A particle in a polyiamond of 38 triangles

·· ·· ▲A ▼B ▲C ▼D ▲E ·· ··
·· ▲F ▼G ▲H ▼I ▲J ▼K ▲L ▼M
▲N ▼O ▲P ▼Q ▲R ▼S ▲T ▼U ▲V
▼W ▲X ▼Y ▲Z ▼a ▲b ▼c ▲d ··
▲e ▼f ▲g ▼h ▲i ▼j ▲k ▼l ··

These equilateral triangles of side 1 are joined along their common edges. Bound the lowest eigenvalue λ₁ of the continuum −∇² with hard walls. Where is the particle?

Bounds are rounded outwards (lower ones down, upper ones up), and the tabulated levels μ are rounded down. Gaps come from the printed bounds.

The area is 19√3/2, so Faber–Krahn gives λ₁ ≥ 1.104. Along the three lattice directions, chord lengths ℓ are at most (5, 5, 5) in Q, R and S; (5, 5, 4) in H, I, J, P, T and a; (5, 4, 4) in G, O, Y, Z, b, c, h and j. Each chord costs at least π²/ℓ², |∇ψ|² is 2/3 of the three squared derivatives' sum, and no triangle, listed or not, has a smaller Σ1/ℓ² than the first, so λ₁ ≥ (2π²/3)(1/25 + 1/25 + 1/25) ≥ 0.7895.

Crouzeix–Raviart functions are linear on each triangle and match only at edge midpoints. Their lowest level μ obeys μu = 16u − 4s, where s sums u over the other edges of an edge's two triangles. By Collatz–Wielandt, the largest s/u for any positive u on the 48 inner edges bounds μ from below:

edge | u | s | s/u ≤
AB | 13 | 25 + 22 = 47 | 3.616
AG | 25 | 13 + 28 + 51 = 92 | 3.680
BC | 22 | 13 + 22 + 46 = 81 | 3.682
CD | 22 | 22 + 46 + 14 = 82 | 3.728
CI | 46 | 22 + 22 + 63 + 64 = 171 | 3.718
DE | 14 | 22 + 29 = 51 | 3.643
EK | 29 | 14 + 55 + 38 = 107 | 3.690
FG | 28 | 25 + 28 + 51 = 104 | 3.715
FO | 28 | 28 + 25 + 51 = 104 | 3.715
GH | 51 | 25 + 28 + 63 + 73 = 189 | 3.706
HI | 63 | 46 + 51 + 73 + 64 = 234 | 3.715
HQ | 73 | 51 + 63 + 73 + 85 = 272 | 3.727
IJ | 64 | 46 + 63 + 55 + 74 = 238 | 3.719
JK | 55 | 29 + 64 + 74 + 38 = 205 | 3.728
JS | 74 | 64 + 55 + 85 + 72 = 276 | 3.730
KL | 38 | 29 + 55 + 20 + 36 = 140 | 3.685
LM | 20 | 38 + 36 = 74 | 3.700
LU | 36 | 38 + 20 + 51 + 24 = 133 | 3.695
NO | 25 | 28 + 14 + 51 = 93 | 3.720
NW | 14 | 25 + 25 = 50 | 3.572
OP | 51 | 28 + 25 + 73 + 63 = 189 | 3.706
PQ | 73 | 73 + 51 + 63 + 85 = 272 | 3.727
PY | 63 | 51 + 73 + 48 + 63 = 235 | 3.731
QR | 85 | 73 + 73 + 85 + 84 = 315 | 3.706
RS | 85 | 74 + 85 + 84 + 72 = 315 | 3.706
Ra | 84 | 85 + 85 + 72 + 70 = 312 | 3.715
ST | 72 | 74 + 85 + 51 + 58 = 268 | 3.723
TU | 51 | 36 + 72 + 58 + 24 = 190 | 3.726
Tc | 58 | 72 + 51 + 57 + 35 = 215 | 3.707
UV | 24 | 36 + 51 = 87 | 3.625
WX | 25 | 14 + 48 + 28 = 90 | 3.600
XY | 48 | 63 + 25 + 28 + 63 = 179 | 3.730
Xf | 28 | 25 + 48 + 13 + 18 = 104 | 3.715
YZ | 63 | 63 + 48 + 72 + 51 = 234 | 3.715
Za | 72 | 84 + 63 + 51 + 70 = 268 | 3.723
Zh | 51 | 63 + 72 + 26 + 28 = 189 | 3.706
ab | 70 | 84 + 72 + 57 + 48 = 261 | 3.729
bc | 57 | 58 + 70 + 48 + 35 = 211 | 3.702
bj | 48 | 70 + 57 + 27 + 23 = 177 | 3.688
cd | 35 | 58 + 57 + 13 = 128 | 3.658
dl | 13 | 35 + 10 = 45 | 3.462
ef | 13 | 28 + 18 = 46 | 3.539
fg | 18 | 28 + 13 + 26 = 67 | 3.723
gh | 26 | 51 + 18 + 28 = 97 | 3.731
hi | 28 | 51 + 26 + 27 = 104 | 3.715
ij | 27 | 48 + 28 + 23 = 99 | 3.667
jk | 23 | 48 + 27 + 10 = 85 | 3.696
kl | 10 | 13 + 23 = 36 | 3.600

So μ ≥ 16 − 4×97/26 = 14/13, from gh. Liu's bound 1/λ₁ ≤ 1/μ + (0.1893h)² allows for what such functions miss on triangles of side h. With h = 1 it gives λ₁ ≥ 1.036. From above, take a continuous piecewise linear ψ with these values on the lattice with h = 1/2, where dots lie on the wall:

             ·   ·   ·   ·   ·
           ·   3   5   5   3   ·
         ·   5   9  10   8   5   ·   ·   ·
       ·   6  11  14  13  10   6   2   ·
     ·   6  12  16  17  14  10   5   ·
   ·   5  11  16  18  17  13   7   2   ·
 ·   3   9  14  17  17  15   9   ·   ·   ·
   ·   5  10  14  15  14  11   5   ·
     ·   5   9  11  11   9   6   2   ·
   ·   2   4   5   6   5   4   2   ·
 ·   ·   ·   ·   ·   ·   ·   ·   ·

With Σψ² = 5961 and Σψψ′ = 16484 over neighbouring pairs, λ₁ ≤ 32(17883 − 16484)/(17883 + 16484) ≤ 1.303. On finer meshes, the same two methods give:

h | edges | μ | lower | upper | gap/upper | time
1/2 | 210 | 1.209 | 1.196 | 1.294 | 7.6% | 10 ms
1/4 | 876 | 1.230 | 1.226 | 1.260 | 2.7% | 20 ms
1/8 | 3576 | 1.2379 | 1.237 | 1.249 | 0.96% | 60 ms
1/16 | 14448 | 1.2409 | 1.2406 | 1.2452 | 0.37% | 0.7 s (also bounding λ₂ to λ₅)

Given λ₂ ≥ 2.86 from the last mesh, Lehmann–Goerisch with 2449 quartic functions narrows this to 1.242904 ≤ λ₁ ≤ 1.242921.

From the largest down, the probabilities in the best trial state, and in brackets those of the Crouzeix–Raviart eigenvector at h = 1 (both uncertified), are R 10.1% (9.8%), Q 9.0% (8.2%), a 8.1% (7.8%), S 7.7% (8.1%), P 6.2% (5.5%), H 6.0% (5.5%), Z 5.8% (5.4%), J 5.6% (5.8%), Y 5.2% (4.7%), I 4.9% (4.7%), b 4.5% (4.6%), T 3.8% (5.0%) and the other 26 together 23.1% (24.9%).